Cutting planes from counting electrons and coupling spins: 7 electrons in 6 orbitals of the isocyanato radical with its N–C bond stretched to 1.70 Å

The isocyanato radical (CNO, SMILES [N]=C=O), with its N–C bond stretched from 1.20 to 1.70 Å. It lies along z. Bond lengths in Å: C–O 1.16. We keep 7 electrons in 6 localized ROHF/def2-SVP orbitals of the doublet, and freeze the other 14. Filled in the mean field: 1 = s(N), 2 = πy(C–O), 3 = px(N). Half filled: 4 = py(N). Empty: 5 = σ*(N–C), 6 = πy*(C–O).

H = Σ h_pq E_pq + ½ Σ (pq|rs)(E_pq E_rs − δ_qr E_ps), where E_pq = a_p†a_q + b_p†b_q, and a and b annihilate up and down electrons. Our bounds are for this finite model, defined by these rounded integrals, with h_pq = h_qp, (pq|rs) = (qp|rs) = (rs|pq) and all others zero. All energies are in millihartree.
h11 = −3630, h22 = −2354, h33 = −3114, h44 = −3187, h55 = −3058, h66 = −2138, h15 = −65, h24 = −65, h26 = −82, h46 = 199
(11|11) = 695, (11|22) = 197, (11|33) = 609, (11|44) = 637, (11|55) = 616, (11|66) = 273, (22|22) = 638, (22|33) = 219, (22|44) = 216, (22|55) = 264, (22|66) = 515, (33|33) = 602, (33|44) = 566, (33|55) = 571, (33|66) = 294, (44|44) = 653, (44|55) = 590, (44|66) = 295, (55|55) = 681, (55|66) = 371, (66|66) = 555
(13|13) = 116, (14|14) = 124, (15|15) = 100, (16|16) = 9, (23|23) = 1, (24|24) = 8, (25|25) = 4, (26|26) = 137, (34|34) = 30, (35|35) = 30, (36|36) = 3, (45|45) = 32, (46|46) = 32, (56|56) = 22
(11|15) = −33, (11|24) = 22, (11|26) = 35, (11|46) = −93, (22|15) = 32, (22|24) = −38, (22|26) = −105, (22|46) = 57, (33|15) = 21, (33|24) = 20, (33|26) = 39, (33|46) = −68, (44|15) = 19, (44|24) = 23, (44|26) = 37, (44|46) = −89, (55|15) = 44, (55|24) = 24, (55|26) = 64, (55|46) = −59, (66|15) = 46, (66|24) = −6, (66|26) = 27, (66|46) = 45
(12|14) = 3, (12|25) = 1, (12|45) = 1, (12|56) = 1, (13|35) = 18, (14|16) = −31, (14|45) = 19, (14|56) = −7, (15|24) = 3, (15|26) = 11, (15|46) = 9, (16|25) = 2, (16|45) = −3, (16|56) = 5, (23|34) = 1, (23|36) = 1, (24|26) = 29, (24|46) = −6, (25|45) = 2, (25|56) = 8, (26|46) = −5, (34|36) = −6, (45|56) = −5

How far can a lower bound on the energy E of the lowest doublet be raised by linear inequalities that can be derived by hand, with no new matrix conditions? The variational 2-RDM (two-electron reduced density matrix) lower bound, or bootstrap, is a semidefinite program. Its unknowns are the one- and two-body moments (expectation values), and it minimizes ⟨H⟩ under conditions that the true state meets. The moments that it finds, the minimizer, need not be those of any state. They can be taken real, and averaged over spin rotations and the changes of orbitals' signs that leave H unchanged. For an open shell, averaging over rotations makes the program smaller but the bound weaker. We start with the sum rules ⟨N⟩ = 7, ⟨E_pq N⟩ = 7⟨E_pq⟩ and ⟨S²⟩ = ¾, and with ⟨O†O⟩ ≥ 0 for every O that removes two electrons (the P condition), adds two (Q) or moves one (G). At each step we try several further conditions, and keep the cheapest that gains at least three quarters as much as the best.

For orbital 1, say, n1 = E11, m1 = 2 − n1, q1 = n1 − 1, S1 is its spin, and z1, s1 and d1 project on zero, single and double occupation. A configuration lists the number of electrons in each orbital. The upper bound comes from a trial state, here the lowest doublet eigenvector, at −12936.458. Its main configurations, with their weights rounded down, are 222100 96.8%, 202102 1.8%, 022120 0.43%, 212101 0.24%, 220120 0.20%, 202201 0.14%. Numbers are computed in floating point unless they are called proved. Proved bounds are rounded outwards. Unproved energies and gains can be off by 1 in their last digit, as we round them so that they add up. Working uses the printed numbers, an expectation value given without working uses the unrounded moments, and a 0 may be a small number rounded.

Step 1. P, Q and G give −12941.588, which leaves a gap of 5.130. We show a few of the moments, rounded, in units of 10⁻⁴. We mostly pick ones that differ a lot from the trial state's, or that a test below depends on.
moment | meaning | trial state | minimizer
d6 | πy*(C–O) doubly occupied | 187 | 225
m3 | holes in px(N) | 43 | 905
q4 | excess electrons in py(N) | 23 | 816
m1n5 | holes in s(N) times electrons in σ*(N–C) | 195 | 316
m3n5 | holes in px(N) times electrons in σ*(N–C) | 82 | 285
S4·S6 | spin correlation of py(N) and πy*(C–O) | −12 | −145
E64 | an electron from py(N) to πy*(C–O) | 66 | 461
Against the trial state, the minimizer changes the terms of H that move no electrons by +9.11. Among the others, it saves most on moving an electron from py(N) to πy*(C–O) (−4.70), then a pair from s(N) to σ*(N–C) (−2.18), then an electron from s(N) to σ*(N–C) (−1.74).

To find the numbered tests, we scan thousands of simple inequalities at the minimizer, and pick a few that it breaks, favouring short ones with a large estimated gain.

(1) The spin of py(N) can couple to πy*(C–O) only while that holds one electron, and S4·S6 is −¾ in a singlet and ¼ in a triplet. So S4·S6 ≥ −¾ s6.
⟨¾ s6 + S4·S6⟩ = ¾(61) + (−145) ≈ −99, which is impossible. The trial state gives 24.7. Mixing in 99/123.7 ≈ 80% of the trial state would repair it, so alone it can close at most that much of the gap.

(2) An odd number of electrons in s(N), px(N) and σ*(N–C) leaves a net spin. With Y = m1 + m3 − n5 − 1 and T = S1 − S3 + S5, Y + 2Tz is odd, so its square is at least 1, and averaging over rotations gives 3Y² + 4T² ≥ 3.
⟨Y²⟩ = ⟨1 − m1 − m3 + 3 n5 + 2 z1 + 2 z3 + 2 d5 + 2 m1m3 − 2 m1n5 − 2 m3n5⟩ = 10000 − 158 − 905 + 3(216) + 2(79) + 2(36) + 2(103) + 2(69) − 2(316) − 2(285) = 8957
⟨T²⟩ = ⟨¾ s1 + ¾ s3 + ¾ s5 − 2 S1·S3 + 2 S1·S5 − 2 S3·S5⟩ = ¾(1) + ¾(833) + ¾(10) − 2(13) + 2(0) − 2(26) = 555
⟨3Y² + 4T² − 3⟩ = 3(8957) + 4(555) − 30000 = −909, which is impossible. The trial state gives 98.

(3) X = q4 + n6 − m2, the electrons in πy(C–O), py(N) and πy*(C–O) less 3, takes integer values, so X² ≥ X.
⟨X⟩ = ⟨q4 + n6 − m2⟩ = 816 + 511 − 480 = 847
⟨X²⟩ = ⟨1 + m2 + n6 + 2 z2 − s4 + 2 d6 − 2 m2q4 − 2 m2n6 + 2 q4n6⟩ = 10000 + 480 + 511 + 2(214) − 9178 + 2(225) − 2(89) − 2(905) + 2(−27) = 649
⟨½X(X − 1)⟩ = ½(649) − ½(847) = −99, which is impossible. The trial state gives 6.3.

A triangle inequality says that the probabilities of an occupation pattern on three spin orbitals and of its opposite have a nonnegative sum.
A condition's cost is its number of Lagrange multipliers: one for an equation or inequality, and r(r + 1)/2 for each spin block with r rows, which makes 2034 for P, Q and G. Its gain is the rise in the bound when we add it and solve again.
condition | cost | gain
(1) alone | 1 | 0.356
(2) alone | 1 | 0.449
(3) alone | 1 | 0.305
(3) for every choice of orbitals | 20 | 0.305
(1) for every choice of orbitals | 30 | 0.445
(2) for every choice of orbitals | 60 | 0.697
all triangle inequalities | 440 | 0.840
We keep (2) for every choice of orbitals, and the gap falls to 4.433.

Step 2.
moment | meaning | trial state | minimizer
m3 | holes in px(N) | 43 | 835
q4 | excess electrons in py(N) | 23 | 771
s4 | py(N) singly occupied | 9974 | 9221
z1 | s(N) empty | 50 | 77
E64 | an electron from py(N) to πy*(C–O) | 66 | 398

(4) An orbital that is empty or doubly occupied acts as a spin ½ (Anderson's pseudospin), which adding a pair flips. W = ¼[(n2 − 1)(n4 − 1) + (E24² + E42²)] is a product of the pseudospins of πy(C–O) and py(N). It is ¼ or −¾ if neither is singly occupied, and otherwise 0. So W ≤ ¼(1 − s4).
⟨¼(1 − s4) − W⟩ = ⟨¼ − ¼ q4 − ¼ s4 + ¼ m2q4 − ½ E42²⟩ = 2500 − ¼(771) − ¼(9221) + ¼(−11) − ½(53) = −27.25, which is impossible. The trial state gives 9. So alone it can close at most 27.25/36.25 ≈ 75% of the gap.

(5) W = S1·S4 − S1·S3 vanishes unless s(N) has an unpaired electron. If only orbital 4 has one too, W ≥ −¾, and if only 3 has, W ≥ −¼. If both have, W is 0 in the quartet and ±½√3 in the doublets. So, rounding down, W ≥ −⅞ s1.
⟨⅞ s1 + S1·S4 − S1·S3⟩ = ⅞(1) + (−12) − 16 ≈ −27.1, which is impossible. The trial state gives 6. So alone it can close at most 27.1/33.1 ≈ 82% of the gap.

(6) The spin of s(N) can't pair fully with πy(C–O) and py(N) at once. They have spin j ≤ 1, and its product with a spin ½ is at least −(j + 1)/2. So S1·(S2 + S4) ≥ −s1.
⟨s1 + S1·S2 + S1·S4⟩ = 1 + 0 + (−12) = −11, which is impossible. The trial state gives 7.4. So alone it can close at most 11/18.4 ≈ 60% of the gap.

condition | cost | gain
(4) alone | 1 | 0.060
(5) alone | 1 | 0.073
(6) alone | 1 | 0.029
(4) for every choice of orbitals | 30 | 0.083
(1) for every choice of orbitals | 30 | 0.080
(6) for every choice of orbitals | 60 | 0.138
(5) for every choice of orbitals | 120 | 0.127
all triangle inequalities | 440 | 0.143
The last addition has cut the gain of all triangle inequalities from 0.840 to 0.143. We keep (6) for every choice of orbitals, and the gap falls to 4.295.

Step 3. The unit is now 10⁻⁵.
moment | meaning | trial state | minimizer
m3 | holes in px(N) | 429 | 7654
z1 | s(N) empty | 499 | 786
m1m3 | holes in s(N) times holes in px(N) | 1 | 589
S1·S3 | spin correlation of s(N) and px(N) | 0 | 97
E51² | a pair from s(N) to σ*(N–C) | −13316 | −15409

(7) While s(N) holds one electron, the other orbitals have spin 0 or 1, to make ½ in all. Then S1·S = ½(S² + S1² − (S − S1)²) is ¾ or −¼. So S1·S ≤ ¾ s1.
⟨S1·S⟩ = ⟨¾ s1 + S1·S2 + S1·S3 + S1·S4 + S1·S5 + S1·S6⟩ = ¾(6) + (−3) + 97 + (−3) + (−3) + (−3) = 89.5
⟨¾ s1 − S1·S⟩ = ¾(6) − 89.5 = −85, which is impossible. The trial state gives 73. So alone it can close at most 85/158 ≈ 54% of the gap.

(8) W = ¼[(n1 − 1)(n3 − 1) + (E13² + E31²)] is a product of the pseudospins of s(N) and px(N). It is ¼ or −¾ if neither is singly occupied, and otherwise 0. So W ≤ ¼(1 − s3).
⟨¼(1 − s3) − W⟩ = ⟨¼ m1 + ½ z3 − ¼ m1m3 − ½ E31²⟩ = ¼(1579) + ½(261) − ¼(589) − ½(841) = −42.5, which is impossible. The trial state gives 70. So alone it can close at most 42.5/112.5 ≈ 38% of the gap.

(9) An odd number of electrons in px(N) leaves a net spin. With Y = m3 − 1 and T = 2 S1 − S3, Y + 2Tz is odd, so 3Y² + 4T² ≥ 3.
⟨Y²⟩ = ⟨1 − m3 + 2 z3⟩ = 100000 − 7654 + 2(261) = 92868
⟨T²⟩ = ⟨3 s1 + ¾ s3 − 4 S1·S3⟩ = 3(6) + ¾(7131) − 4(97) ≈ 4978
⟨3Y² + 4T² − 3⟩ = 3(92868) + 4(4978) − 300000 = −1484, which is impossible. The trial state gives 1838. So alone it can close at most 1484/3322 ≈ 45% of the gap.

condition | cost | gain
(7) alone | 1 | 0.036
(8) alone | 1 | 0.009
(9) alone | 1 | 0.052
(7), (8) and (9) | 3 | 0.053
(7) for every choice of orbitals | 6 | 0.040
(8) for every choice of orbitals | 30 | 0.062
(9) for every choice of orbitals | 30 | 0.052
(5) for every choice of orbitals | 120 | 0.057
all triangle inequalities | 440 | 0.067
We keep (9) alone, and the gap falls to 4.243.

Step 4. The unit is now 10⁻⁴.
moment | meaning | trial state | minimizer
m3 | holes in px(N) | 43 | 829
q4 | excess electrons in py(N) | 23 | 762
s4 | py(N) singly occupied | 9974 | 9228
q4n6 | excess electrons in py(N) times electrons in πy*(C–O) | 19 | −56
E64 | an electron from py(N) to πy*(C–O) | 66 | 413
Against the trial state, the minimizer changes the terms of H that move no electrons by +6.95. Among the others, it saves most on moving an electron from py(N) to πy*(C–O) (−2.22), then a pair from s(N) to σ*(N–C) (−1.93), then an electron from s(N) to σ*(N–C) (−1.77).

(10) An odd number of electrons in πy*(C–O) leaves a net spin. With Y = 2 q4 + n6 − 1 and T = 2 S1 + S6, Y + 2Tz is odd, so 3Y² + 4T² ≥ 3.
⟨Y²⟩ = ⟨5 − 4 q4 − n6 − 4 s4 + 2 d6 + 4 q4n6⟩ = 50000 − 4(762) − 484 − 4(9228) + 2(220) + 4(−56) = 9772
⟨T²⟩ = ⟨3 s1 + ¾ s6 + 4 S1·S6⟩ = 3(1) + ¾(44) + 4(0) = 36
⟨3Y² + 4T² − 3⟩ = 3(9772) + 4(36) − 30000 = −540, which is impossible. The trial state gives 448. So alone it can close at most 540/988 ≈ 55% of the gap.

condition | cost | gain
(10) alone | 1 | 0.013
(8) for every choice of orbitals | 30 | 0.065
(10) for every choice of orbitals | 120 | 0.013
all triangle inequalities | 440 | 0.015
We keep (8) for every choice of orbitals, and the gap falls to 4.178.

One more scan finds no promising inequality that differs much from the earlier tests, so we stop.

Erdahl's T1 condition is ⟨O†O + OO†⟩ ≥ 0 for any sum O of products of three annihilators. The three-body terms cancel. T2 is like T1, but for products of a creator followed by two annihilators. T2′ extends T2 by letting each of its two squares add its own single annihilators, on any of the same orbitals, to O.
These four additions cost 151, and close 19% of the gap. Leaving out each addition in turn would lose 0.392, 0.097, 0.055 and 0.065. For comparison, P, Q and G would leave 2.378 with all of T1 at a cost of 2695, or 0.170 with all of T2′ at a cost of 30201. On top of all of T2′, our inequalities would add next to nothing.

For the member of the multiplet with Sz = S, which S₊ annihilates, instead of the average over rotations, P, Q and G alone would cost 5772 and leave an energy gap of 1.613.

For the conditions that we kept, the Lagrange multipliers write H as a constant plus terms with nonnegative expectation values (a sum-of-squares certificate, too long to print). Rounding them and the trial state, checking in exact arithmetic and rounding the result outwards proves −12940.636 ≤ E ≤ −12936.457.
Evaluating the certificate in the trial state shows where the remaining gap is, rounded so as to add up: 0.140 in P, 1.628 in Q, 1.934 in G, 0.108 in (2) for every choice of orbitals, 0.206 in (6) for every choice of orbitals, 0.131 in (9) and 0.031 in (8) for every choice of orbitals.